Rydberg blockade on a king's graph with vacancies (12 atoms), at detuning Δ = 4

12 atoms sit on a square grid of spacing 1 (dots are empty):
  1  2  3  4
  5  6  7  .
  .  8  .  9
  . 10 11 12
A radius of 1.6 blockades 23 pairs: 1–2, 1–5, 1–6, 2–3, 2–5, 2–6, 2–7, 3–4, 3–6, 3–7, 4–7, 5–6, 5–8, 6–7, 6–8, 7–8, 7–9, 8–10, 8–11, 9–11, 9–12, 10–11, 11–12. No such pair may be doubly excited. In units of half the Rabi frequency, H = −Σ σˣᵢ − Δk on the allowed configurations, where k counts excited atoms and Δ = 4. Bound the lowest energy E₀.

Bounds, including those on Hψ/ψ, ⟨k⟩ and the cliques' levels, are rounded outwards (lower ones down, upper ones up). Widths come from the printed bounds.

Keeping the blockade only inside the cliques {1,2,5,6}, {3,4,7}, {8,10}, {9,11,12} enlarges the space, which can only lower the energy. Each clique is then a superatom whose drive grows as √size, with lowest level −(4 + √(16 + 4×4))/2 > −4.829, −(4 + √(16 + 4×3))/2 > −4.646 and −(4 + √(16 + 4×2))/2 > −4.45, so E₀ ≥ −4.829 − 2×4.646 − 4.45 = −18.571.

Off-diagonal elements are ≤ 0, so E₀ ≥ min Hψ/ψ for any ψ > 0 (Barta). The N(k) configurations with k excitations leave at most F(k) atoms free to be excited. Take ψ = 1.2ᵏ. Then Hψ/ψ (last column) is lowest for an excited set that leaves the most free:
k | N | such a set | its free atoms | F | −k/1.2 − 4k − 1.2F ≥
0 | 1 | {} | {1…12} | 12 | −14.4
1 | 12 | {4} | {1,2,5,6,8…12} | 9 | −15.64
2 | 43 | {10,12} | {1…7} | 7 | −18.07
3 | 54 | {4,9,10} | {1,2,5,6} | 4 | −19.3
4 | 20 | {1,3,8,9} | {} | 0 | −19.34
So this ψ gives E₀ ≥ −19.34. From above, ψ = 2.6ᵏ weights the rows by N×6.76ᵏ ≈ 1, 81.1, 1965, 16,681, 41,765. The unrounded weights give ⟨k⟩ ≥ 3.655, so E₀ ≤ −(4 + 2/2.6)⟨k⟩ ≤ −17.43.

Now let ψ be any function of k. Barta gives E₀ ≥ −19.17 if every ratio r(k) = ψ(k+1)/ψ(k) has F(k)r(k) ≤ 19.17 − 4k − k/r(k−1). Rounding each down:
  r(0) = 19.17/12 → 1.597
  r(1) = (19.17 − 4 − 1/1.597)/9 → 1.615
  r(2) = (19.17 − 8 − 2/1.615)/7 → 1.418
  r(3) = (19.17 − 12 − 3/1.418)/4 → 1.263
and finally 19.17 − 16 − 4/1.263 ≈ 0.0029 ≥ 0. This is a tridiagonal eigenproblem with squared off-diagonals (k+1)F(k) = 12, 18, 21, 16. Rayleigh's upper bound replaces F(k) by its mean (k+1)N(k+1)/N(k), giving 12, 2²×43/12 ≈ 14.3, 3²×54/43 ≈ 11.3, 4²×20/54 ≈ 5.93.

Or each excited atom brings its own factor:
atoms | neighbours | factor | true occupation ≈
4 | 4: {3,7} | 1.74 | 0.71
10 | 10: {8,11} | 2.21 | 0.82
12 | 12: {9,11} | 2.18 | 0.54
1 | 1: {2,5,6} | 1.33 | 0.38
9 | 9: {7,11,12} | 2.18 | 0.37
3 | 3: {2,4,6,7} | 1.42 | 0.15
5 | 5: {1,2,6,8} | 1.32 | 0.22
11 | 11: {8,9,10,12} | 0.2 | 0.0003
2 | 2: {1,3,5,6,7} | 1.14 | 0.16
8 | 8: {5,6,7,10,11} | 2.14 | 0.11
6 | 6: {1,2,3,5,7,8} | 1.12 | 0.10
7 | 7: {2,3,4,6,8,9} | 1.41 | 0.05
Of the 130 configurations, none is worse than the first of these three:
  {4,11} excited, {1,2,5,6} free: −8 − 1/1.74 − 1/0.2 − 1.33 − 1.14 − 1.32 − 1.12 ≥ −18.485
  {11} excited, {1…7} free: −4 − 1/0.2 − 1.33 − 1.14 − 1.42 − 1.74 − 1.32 − 1.12 − 1.41 ≥ −18.480
  {4,6,11} excited, none free: −12 − 1/1.74 − 1/1.12 − 1/0.2 ≥ −18.468
So E₀ ≥ −18.485, against −19.34 with one factor.

Barta's and Rayleigh's bounds, each optimized separately, with parameters counted after symmetry and widths relative to the 1.9167 that driving provably gains below −16:
  ψ(k), from the two tridiagonal eigenvalues (4 parameters): [−19.1671, −17.4485], 90%
  a factor per excited atom (12 parameters): [−18.3814, −17.8653], 27%
  × a function of k (15 parameters): [−18.3465, −17.8659], 25%
  × a factor per free atom (23 parameters, 0.1 s): [−18.0015, −17.9141], 4.6%
  × pair factors at distance 2 in the blockade graph (43 parameters, 0.1 s): [−17.9770, −17.9148], 3.2%
  eigenvector (all 130 configurations): [−17.9168, −17.9167]

Eigenvectors also give E₀ ≥ −17.0181 at Δ = 3.75 and −18.8245 at 4.25. By concavity in Δ, the ground state's ⟨k⟩ lies between 4(17.9167 − 17.0181) = 3.5944 and 4(18.8245 − 17.9167) = 3.6312. So a measurement finds one of the 20 maximum independent sets with probability ≥ ⟨k⟩ − 3 ≥ 0.5944 (numerically 0.67).